Weighted clusters for the spin-1/2 Heisenberg model on a modulated body-centred cubic lattice, J = (0.8, 1, −1, 1)

Spins 1/2 sit on an infinite body-centred cubic lattice with a periodic pattern of couplings. Its 3D cell has three sites (A, B1, B2), and B1(0,−1,0) is B1 shifted by (0,−1,0) cells. Each cell's twelve bonds form four symmetry classes:
class 1, J₁ = 0.8: A–B1, A–B1(0,−1,0), A–B1(0,−1,−1), A–B2, A–B2(0,0,−1), A–B2(0,−1,−1) (making sheets)
class 2, J₂ = 1: B1–B2(−1,0,0), B1–B2(−1,1,0), B1–B2(−1,0,−1) (making sheets)
class 3, J₃ = −1: A–A(1,0,0) (making chains)
class 4, J₄ = 1: B1–B1(1,0,0), B2–B2(1,0,0) (making chains)
H = Σ J Sᵢ·Sⱼ counts each bond once, with ħ = 1. Bound the ground-state energy per site, e.

Bounds are rounded outwards (lower ones down, upper ones up). Gaps and percentages come from the printed numbers.

Let c₁, c₂, c₃, c₄ be the means of ⟨S·S⟩ over each class. Then e = 1.6 c₁ + c₂ − (1/3)c₃ + (2/3)c₄. Adding angular momenta shows −c₃ ≥ −1/4 on a bond, 6c₁ ≥ −2 on a six-arm star (A, B1, B2, B1(0,−1,0), B2(0,0,−1), B1(0,−1,−1), B2(0,−1,−1)) and 3c₁ + 3c₂ + 2c₄ ≥ −5/2 on an eight-arm star. Multiplying by 1/3, 0.1 and 1/3 and summing gives e ≥ −1.1167.

Any state bounds e from above. These repeat a unit along the given cell vectors, perhaps with commuting or disjoint gates on top, so that interval arithmetic can evaluate them on the infinite lattice.
optimized unit | repeated by | e ≤
six unentangled spins | (2,0,0) (0,1,0) (0,0,1) | −0.7334
six spins with 24 commuting gates exp(−iθSᶻSᶻ), one a bond, in local axes | (2,0,0) (0,1,0) (0,0,1) | −0.8765
one 16-site and one 8-site cluster | (2,1,0) (2,−1,0) (0,1,2) | −0.8073
one 16-site and one 8-site cluster joined by six 4-site gates | (2,1,0) (2,−1,0) (0,1,2) | −0.8444

For Anderson's cluster bound, spread one cell's total couplings, 4.8 for c₁, 3 for c₂, −1 for c₃ and 2 for c₄, over the matching terms in a cluster, to make an operator W. Averaged over its symmetry copies, ⟨W⟩ = 3e in the ground state, so e ≥ λ/3 for its lowest eigenvalue λ. The weights can be tuned, and other terms added with weights that cancel over equivalent places, since neither changes that average. These are six of 50 clusters tried with tuned weights, each the best trade-off of bound and simplicity in its size range, except IV, picked as a weaker contrast:
I, a class-1 square with three of its 22 neighbours: A, B1, A(0,1,0), B2(0,0,−1), B1(1,0,0), A(1,0,0), A(1,1,0)
II, a class-1 square with five of its 22 neighbours: A, B1, A(0,1,0), B2(0,0,−1), B1(1,0,0), A(1,0,0), A(1,1,0), B2(1,0,−1), B2(−1,0,−1)
III, B1 with seven of its eight neighbours and three further sites: B1, B1(−1,0,0), A, A(0,1,0), A(0,1,1), B2(−1,0,0), B2(−1,1,0), B2(−1,0,−1), A(−1,0,0), A(−1,1,0), A(−1,1,1)
IV, a class-4 bond with six of its 14 neighbours and three further sites: B1, B1(1,0,0), A, A(0,1,0), A(0,1,1), B2, B2(0,1,0), B2(0,0,−1), A(−1,0,0), A(−1,1,0), A(−1,1,1)
V, B1 with its eight neighbours and three further sites: B1, B1(−1,0,0), B1(1,0,0), A, A(0,1,0), A(0,1,1), B2(−1,0,0), B2(−1,1,0), B2(−1,0,−1), A(−1,0,0), A(−1,1,0), A(−1,1,1)
VI, B1 with its eight neighbours and five further sites: B1, B1(−1,0,0), B1(1,0,0), B1(−2,0,0), A, A(0,1,0), A(0,1,1), B2(−1,0,0), B2(−1,1,0), B2(−1,0,−1), B1(2,0,0), A(−1,0,0), A(−1,1,0), A(−1,1,1)

The table has certified lower bounds on e, with the number of free weights in brackets. The gap is from a row's best bound to the best trial state's energy, relative to that energy's magnitude, 0.8765.
cluster | sites | bonds by class | equal weights | tuned weights | added pair terms | added four-site terms | gap | seconds
I | 7 | 6+1+2+1 | −1.2649 | −1.1620 (2) | −1.1506 (4) | −1.1499 (12) | 31% | 0.1
II | 9 | 8+2+2+3 | −1.1962 | −1.1214 (6) | −1.1197 (11) | −1.1196 (69) | 28% | 0.5
III | 11 | 12+3+3+1 | −1.1415 | −1.0015 (2) | −0.9952 (4) | −0.9950 (13) | 14% | 0.5
IV | 11 | 9+3+3+1 | −1.3101 | −1.2744 (1) | −1.0965 (3) | −1.0959 (4) | 25% | 0.2
V | 12 | 12+3+3+2 | −1.0735 | −0.9686 (3) | −0.9634 (6) | −0.9632 (18) | 9.9% | 0.8
VI | 14 | 12+3+3+4 | −1.1222 | −0.9685 (5) | −0.9634 (13) | not run | 9.9% | 3
On V, tuned weights close 53% of the gap from −1.0735, added pair terms 2.6% and added four-site terms 0.10%.

Number the sites of V from 1 to 12. Each row's terms share its weight evenly.
for | terms | equal weight | mean in a ground state of that W | tuned weight
c₁ | 1–4, 1–5, 1–6 | 1.2 | −0.139 | 3.86
c₁ | 2–10, 2–11, 2–12 | 1.2 | −0.363 | 0.38
c₁ | 7–10, 7–12, 8–11, 8–12, 9–10, 9–11 | 2.4 | −0.398 | 0.56
c₂ | 1–7, 1–8, 1–9 | 3 | −0.327 | 3
c₃ | 4–10, 5–11, 6–12 | −1 | 0.011 | −1
c₄ | 1–2 | 1 | −0.315 | 1.09
c₄ | 1–3 | 1 | −0.358 | 0.91
Equal weights let c₁ be −0.398 on 7–10 but −0.139 on the equivalent 1–4. Tuning gives these two terms the weights 0.093 and 1.3, and both means become −0.318 in a mixture of the tuned W's lowest states. For total Sᶻ = 1, 2, 3, 4, 5, W's lowest levels are −2.9060, −2.9060, −2.9060, −2.8769, −2.7910, and no other sector goes below the least of them. With these rounded weights, interval Cholesky factorization proves W ≥ −2.9061, so e ≥ −0.9687. The table's −0.9686 comes from a separate certificate, with the weights tuned to seven decimals.

That optimum still tells apart operators that the lattice makes equivalent. Added terms equalize the set below, the best of up to four tried, using two of the three further free weights.
added terms | mean beforehand | weight
S·S on 1–10, 1–11, 1–12 | 0.183 | −1.94
S·S on 3–4, 3–5, 3–6 | 0.232 | 0.37
S·S on 4–7, 4–9, 5–8, 5–9, 6–7, 6–8 | 0.208 | 1.57
The seven earlier weights are now 4.88, 0.14, −0.22, 3, −1, 1, 1. With this rounding, W ≥ −2.8907, so e ≥ −0.9636, a gain of 0.0051. The table's −0.9634 comes from a separate certificate, with all six free weights tuned to seven decimals.

The best lower bound is the table's entry for V with added four-site terms, whose certificate isn't printed. So −0.9632 ≤ e ≤ −0.8765, which is 0.1431 to 0.2298 below the unentangled state's −0.7334. Diagonalizing 18 sites with periods (2,1,0) (1,−1,0) (0,1,2) gives an uncertified −0.6638, which the upper bound rules out for the infinite lattice.
uncertified mean | optimum of cluster V | best trial state | difference × coefficient in e
c₁ | −0.3221 | −0.2787 | 0.0694
c₂ | −0.2888 | −0.2801 | 0.0087
c₃ | −0.1009 | −0.1083 | 0.0025
c₄ | −0.2890 | −0.2801 | 0.0059
The last column adds up to 0.0865, which differs from cluster V's gap of 0.0867 owing to rounding.

Retuning cluster V, without added terms, at other values of J₄ gives these bounds, beside its uncertified means:
J₄ | e ≥ | c₁ | c₂ | c₃ | c₄
0.25 | −0.8457 | −0.34 | −0.29 | −0.06 | −0.20
0.5 | −0.8814 | −0.34 | −0.29 | −0.07 | −0.23
0.75 | −0.9226 | −0.33 | −0.29 | −0.07 | −0.26
1.25 | −1.0190 | −0.31 | −0.29 | −0.06 | −0.31
1.5 | −1.0731 | −0.30 | −0.28 | −0.06 | −0.34
2 | −1.1908 | −0.28 | −0.27 | −0.05 | −0.37
Used as a trial state at another J₄, the original ground state has energy e + ((2/3)c₄)(J₄ − 1), which can't be below that row's bound. Since e ≤ −0.8765, J₄ = 2 gives c₄ ≥ (−1.1908 + 0.8765)/(2/3) ≥ −0.472 and J₄ = 0.25 gives c₄ ≤ (−0.8457 + 0.8765)/(−0.5) ≤ −0.061.